Two electrons in a tilted box, in one dimension

Two electrons (ħ = m = 1) move in the continuum between hard walls at x = ±8, in the potential v(x) = 0.2x. They have the softened Coulomb repulsion w(r) = 1/√(r² + 1). E is the lowest singlet, and E′ the lowest triplet.

Bounds, including those on w, one-electron levels and Onsager's cost, are rounded outwards (lower ones down, upper ones up). Gaps and the percentage recovered come from the printed numbers.

The lowest one-electron levels are:
orbital | free wavenumber | energy to first order in v | certified at least
1 | (1/16)π | 0.019 + 0 | −0.966
2 | (1/8)π | 0.077 + 0 | −0.491
3 | (3/16)π | 0.173 + 0 | −0.102
4 | (1/4)π | 0.308 + 0 | 0.242
5 | (5/16)π | 0.482 + 0 | 0.556
Dropping w gives E ≥ −2 × 0.966 = −1.932, and w ≥ w(16) ≥ 0.062 raises that to −1.870.

Onsager: w is positive definite, so the two electrons with countercharges 0.7 and 0.8 at −6.5 and −4.75 have energy ≥ 0, self-terms included. In place of their repulsion, v gains 0.7w(|x + 6.5|) + 0.8w(|x + 4.75|), at a cost of ½(2 + 0.7² + 0.8²)w(0) + 0.56w(1.75) ≤ 1.843. The new levels give E ≥ 2 × 0.069 − 1.843 = −1.705, recovering 34% of w's effect (about 0.667).

A preliminary trial state gives E ≤ −1.26. Bazley's inequality w ≥ P[P(w + c)⁻¹P]⁻¹P − c holds for any projection P and shift c > 0. If P keeps the orbital products with energy under the cutoff −1.26 + c, all others stay at or above −1.26, and a finite matrix gives the bound. For the orbitals (1,1) alone, ⟨w⟩ ≈ 0.724 would become 1/0.8454 − 0.5 ≈ 0.683 at c = 0.5. The cutoff −0.76 keeps (1,1), (1,2), (1,3) and (2,2), where 1/(w + 0.5) ≈ [[0.845, −0.076, 0.031, −0.087], [−0.076, 0.954, −0.186, 0.090], [0.031, −0.186, 1.159, −0.073], [−0.087, 0.090, −0.073, 0.985]]. From unrounded entries and orbital energies, H becomes [[−1.230, 0.084, −0.012, 0.097], [0.084, −0.860, 0.168, −0.080], [−0.012, 0.168, −0.673, 0.050], [0.097, −0.080, 0.050, −0.446]], which gives −1.270. The best trial state's main configurations in the first eight orbitals have these uncertified weights.
orbitals | energy | in that matrix's lowest state | in the best trial state
(1,1) | −2 × 0.966 = −1.932 | 0.8969 | 0.8810
(1,2) | −0.966 − 0.491 = −1.457 | 0.0710 | 0.0771
(2,2) | −2 × 0.491 = −0.982 | 0.0207 | 0.0219
(1,3) | −0.966 − 0.102 = −1.068 | 0.0114 | 0.0127
(1,4) | −0.966 + 0.242 = −0.724 | left out | 0.0025
(2,3) | −0.491 − 0.102 = −0.593 | left out | 0.0024
(1,5) | −0.966 + 0.556 = −0.410 | left out | 0.0008
all others | – | under 0.0005 | 0.0016

Rayleigh–Ritz gives upper bounds, and gaps are relative to w's effect, 0.667.
c | cutoff | states | lower | upper | gap | time
0.5 | −0.76 | 4 | −1.270 | −1.255 | 2.2% | 20 ms
1.5 | 0.24 | 13 | −1.2658 | −1.2640 | 0.27% | 20 ms
3 | 1.74 | 36 | −1.26531 | −1.26499 | 0.048% | 20 ms
10 | 8.74 | 174 | −1.2652167 | −1.2652108 | 0.00088% | 50 ms
So −1.2652167 ≤ E ≤ −1.2652108. The trial state has ⟨w⟩ ≈ 0.586 and largest natural occupations 1.929, 0.069, 0.002, under 0.001.

The same method encloses the other state.
state | bound without w | main orbitals and weight | lower | upper | minus E
lowest triplet | −1.457 | (1,2), 94% | −1.0761196 | −1.0761170 | [0.1890912, 0.1890997]

Other repulsions give:
w | E | E′ − E
0.1/√(r² + 1) | [−1.85874, −1.85873] | [0.44386, 0.44389]
0.25/√(r² + 1) | [−1.75257, −1.75256] | [0.39776, 0.39778]
0.5/√(r² + 1) | [−1.58105, −1.58104] | [0.32314, 0.32317]
1.5/√(r² + 1) | [−1.00105, −1.00103] | [0.09109, 0.09113]